Testing a bound from the variance for a Coulomb-plus-quadratic potential in three dimensions

(a) A particle in three dimensions has H = −∇² + V with V = r²/2 − 1/r (ħ²/2m = 1). E₀ is its lowest energy. The ground state has no node, so work among radial states. Here ∇²ψ = ψ″ + 2ψ′/r, with weight r². The state ψ = φ = r⁵ e^(−3r) has mean energy η and variance σ². Let C = η − σ²/(117/49), which is Temple's formula with the gap above φ in the Kratzer problem whose lowest state is φ. Prove or refute the claim E₀ ≥ C.
(b) A particle in three dimensions has H = −∇² + V with V = r²/2 − 1/r (ħ²/2m = 1). E₀ is its lowest energy with angular momentum ℓ = 1. Writing ψ = rYf(r), with Y a spherical harmonic, makes f a radial function in 5 dimensions, with ∇²f = f″ + 4f′/r and weight r⁴. The state f = φ = r e^(−2r) has mean energy η and variance σ². Let C = η − σ. Prove or refute the claim E₀ ≥ C.
(c) A particle in three dimensions has H = −∇² + V with V = r²/2 − 1/r (ħ²/2m = 1). E₀ is its lowest energy with angular momentum ℓ = 2. Writing ψ = r²Yf(r), with Y a spherical harmonic, makes f a radial function in 7 dimensions, with ∇²f = f″ + 6f′/r and weight r⁶. The state f = φ = r³ e^(−3r) has mean energy η and variance σ². Let C = η − σ. Prove or refute the claim E₀ ≥ C.

Bounds are rounded outwards (lower ones down, upper ones up), energy variances are rounded up, and in the proof C is rounded towards E₀. Percentages come from the rounded numbers as printed.

(a) For ψ = φ = r⁵ e^(−3r), (H + 9)ψ = (r²/2 + 35/r − 30/r²)φ. Averaging over the normalized φ², ⟨rⁿ⁺¹⟩/⟨rⁿ⟩ = (n + 13)/6, so ⟨1/r⁴⟩ = 6/55, ⟨1/r³⟩ = 9/55, ⟨1/r²⟩ = 3/11, ⟨1/r⟩ = 1/2, ⟨r⟩ = 13/6, ⟨r²⟩ = 91/18 and ⟨r⁴⟩ = 910/27. Then
  (ψ, (H + 9)ψ) = ⟨r²/2 + 35/r − 30/r²⟩ = 91/36 + 35/2 − 90/11 = 4691/396
  ‖(H + 9)ψ‖² = ⟨r⁴/4 + 35r − 30 + 1225/r² − 2100/r³ + 900/r⁴⟩ = 455/54 + 455/6 − 30 + 3675/11 − 3780/11 + 1080/11 = 42440/297
so η = −9 + 4691/396 = 1127/396 and σ² = 42440/297 − (4691/396)² < 2.57. Exactly, σ² = 402839/156816, so C = 1127/396 − (402839/156816)/(117/49) > 1.770. Temple's inequality would need a proof that the rest of the spectrum in this sector lies above 1127/396 + 117/49 = 101555/19404.

The state ψ = e^(−a²r²/2) has ⟨rⁿ⁺²⟩/⟨rⁿ⟩ = (n + 3)/(2a²) and ⟨r⟩ = 2/(√π·a), and kinetic energy 3a²/2. So ⟨H⟩ = 3a²/2 + 3/(4a²) − 2a/√π, which has a minimum near a = 0.953, and a = 1 gives E₀ ≤ 3/2 + 3/4 − 2/√π = 9/4 − 2/√π < 1.122. That is less than C, so the claim is false.

A valid lower bound. For real W(r), integrating ‖ψ′ + Wψ‖² by parts gives H = A†A + U, with A = d/dr + W and U = V + div W − W², where div W = W′ + 2W/r (it is enough to treat ψ that vanish near r = 0). As A†A ≥ 0, E₀ ≥ inf U, and a number lies under U if the difference can be written with no negative term. With W = kr + b + a/r, U = (1/2 − k²)r² − 2bkr − 2ak − b² + 3k + (−2ab + 2b − 1)/r + (a − a²)/r², and inf U is largest near a = 0.0282, b = 0.404 and k = 0.599. For W = 7r/12 + 5/12 + 1/(40r),
  div W = 7/4 + 5/(6r) + 1/(40r²) and W² = 49r²/144 + 35r/72 + 73/360 + 1/(48r) + 1/(1600r²)
  U = 23r²/144 − 35r/72 + 557/360 − 3/(16r) + 39/(1600r²)
  r²(U − 527/500) = 23r⁴/144 − 35r³/72 + 4439r²/9000 − 3r/16 + 39/1600 = (r − 6/5)²[(23/144)(r − 37/115)² + 1/46000] + 7r/30000 + 107/200000 ≥ 0
so E₀ ≥ 527/500 = 1.054.

So 1.054 ≤ E₀ ≤ 1.122, a gap of 4.9% of the kinetic energy (1.39). Numerically (uncertified) E₀ ≈ 1.0843. On the same scale the lower bound misses it by 2.2%, and the upper by 2.7%. C ≈ 1.7701 lies above the numerical E₀ by 49% of that scale. The next level in this sector is near 4.13, against η ≈ 2.85.

(b) For f = φ = r e^(−2r), (H + 4)f = (r²/2 + 11/r − 4/r²)φ. Averaging over the normalized φ², ⟨rⁿ⁺¹⟩/⟨rⁿ⟩ = (n + 7)/4, so ⟨1/r⁴⟩ = 32/45, ⟨1/r³⟩ = 8/15, ⟨1/r²⟩ = 8/15, ⟨1/r⟩ = 2/3, ⟨r⟩ = 7/4, ⟨r²⟩ = 7/2 and ⟨r⁴⟩ = 315/16. Then
  (f, (H + 4)f) = ⟨r²/2 + 11/r − 4/r²⟩ = 7/4 + 22/3 − 32/15 = 139/20
  ‖(H + 4)f‖² = ⟨r⁴/4 + 11r − 4 + 121/r² − 88/r³ + 16/r⁴⟩ = 315/64 + 77/4 − 4 + 968/15 − 704/15 + 512/45 = 141551/2880
so η = −4 + 139/20 = 59/20 and σ² = 141551/2880 − (139/20)² < 0.848. Exactly, σ² = 12199/14400, so C = 59/20 − √(12199/14400) < 2.030. Some point of the spectrum lies within σ of η, but it need not be the lowest.

For real W(r), integrating ‖f′ + Wf‖² by parts gives H = A†A + U, with A = d/dr + W and U = V + div W − W², where div W = W′ + 4W/r (it is enough to treat f that vanish near r = 0). With W = a, U = r²/2 − a² + (4a − 1)/r, and inf U is largest near a = 1.26. For W = 3/2,
  div W = 6/r and W² = 9/4
  U = r²/2 − 9/4 + 5/r
  r(U − 17/8) = r³/2 − 35r/8 + 5 = (r − 5/3)²(r/2 + 115/96) + (15/32)(r − 17/9)² ≥ 0
so E₀ ≥ 17/8 = 2.125. That exceeds C, so the claim is true here. From above, E₀ ≤ η.

So 2.125 ≤ E₀ ≤ 2.950, a gap of 42% of the kinetic energy (1.95). Numerically (uncertified) E₀ ≈ 2.8843. On the same scale the lower bound misses it by 39%, and the upper by 3.4%. C ≈ 2.0296 lies below the numerical E₀ by 44% of that scale. The next level in this sector is near 5.78, against η ≈ 2.95.

(c) For f = φ = r³ e^(−3r), (H + 9)f = (r²/2 + 35/r − 24/r²)φ. Averaging over the normalized φ², ⟨rⁿ⁺¹⟩/⟨rⁿ⟩ = (n + 13)/6, so ⟨1/r⁴⟩ = 6/55, ⟨1/r³⟩ = 9/55, ⟨1/r²⟩ = 3/11, ⟨1/r⟩ = 1/2, ⟨r⟩ = 13/6, ⟨r²⟩ = 91/18 and ⟨r⁴⟩ = 910/27. Then
  (f, (H + 9)f) = ⟨r²/2 + 35/r − 24/r²⟩ = 91/36 + 35/2 − 72/11 = 5339/396
  ‖(H + 9)f‖² = ⟨r⁴/4 + 35r − 24 + 1225/r² − 1680/r³ + 576/r⁴⟩ = 455/54 + 455/6 − 24 + 3675/11 − 3024/11 + 3456/55 = 270682/1485
so η = −9 + 5339/396 = 1775/396 and σ² = 270682/1485 − (5339/396)² < 0.505. Exactly, σ² = 395491/784080, so C = 1775/396 − √(395491/784080) < 3.773.

For real W(r), integrating ‖f′ + Wf‖² by parts gives H = A†A + U, with A = d/dr + W and U = V + div W − W², where div W = W′ + 6W/r (it is enough to treat f that vanish near r = 0). With W = br + a, U = (1/2 − b²)r² − 2abr + 7b − a² + (6a − 1)/r, and inf U is largest near a = 0.167 and b = 0.670. For W = 2r/3 + 1/6,
  div W = 14/3 + 1/r and W² = 4r²/9 + 2r/9 + 1/36
  U = r²/18 − 2r/9 + 167/36
  U − 53/12 = r²/18 − 2r/9 + 2/9 = (1/18)(r − 2)² ≥ 0
so E₀ ≥ 53/12 > 4.416. That exceeds C, so the claim is true here. From above, E₀ ≤ η.

So 4.416 ≤ E₀ ≤ 4.483, a gap of 2.6% of the kinetic energy (2.61). Numerically (uncertified) E₀ ≈ 4.4359. On the same scale the lower bound misses it by 0.76%, and the upper by 1.8%. C ≈ 3.7721 lies below the numerical E₀ by 25% of that scale. The next level in this sector is near 7.30, against η ≈ 4.48.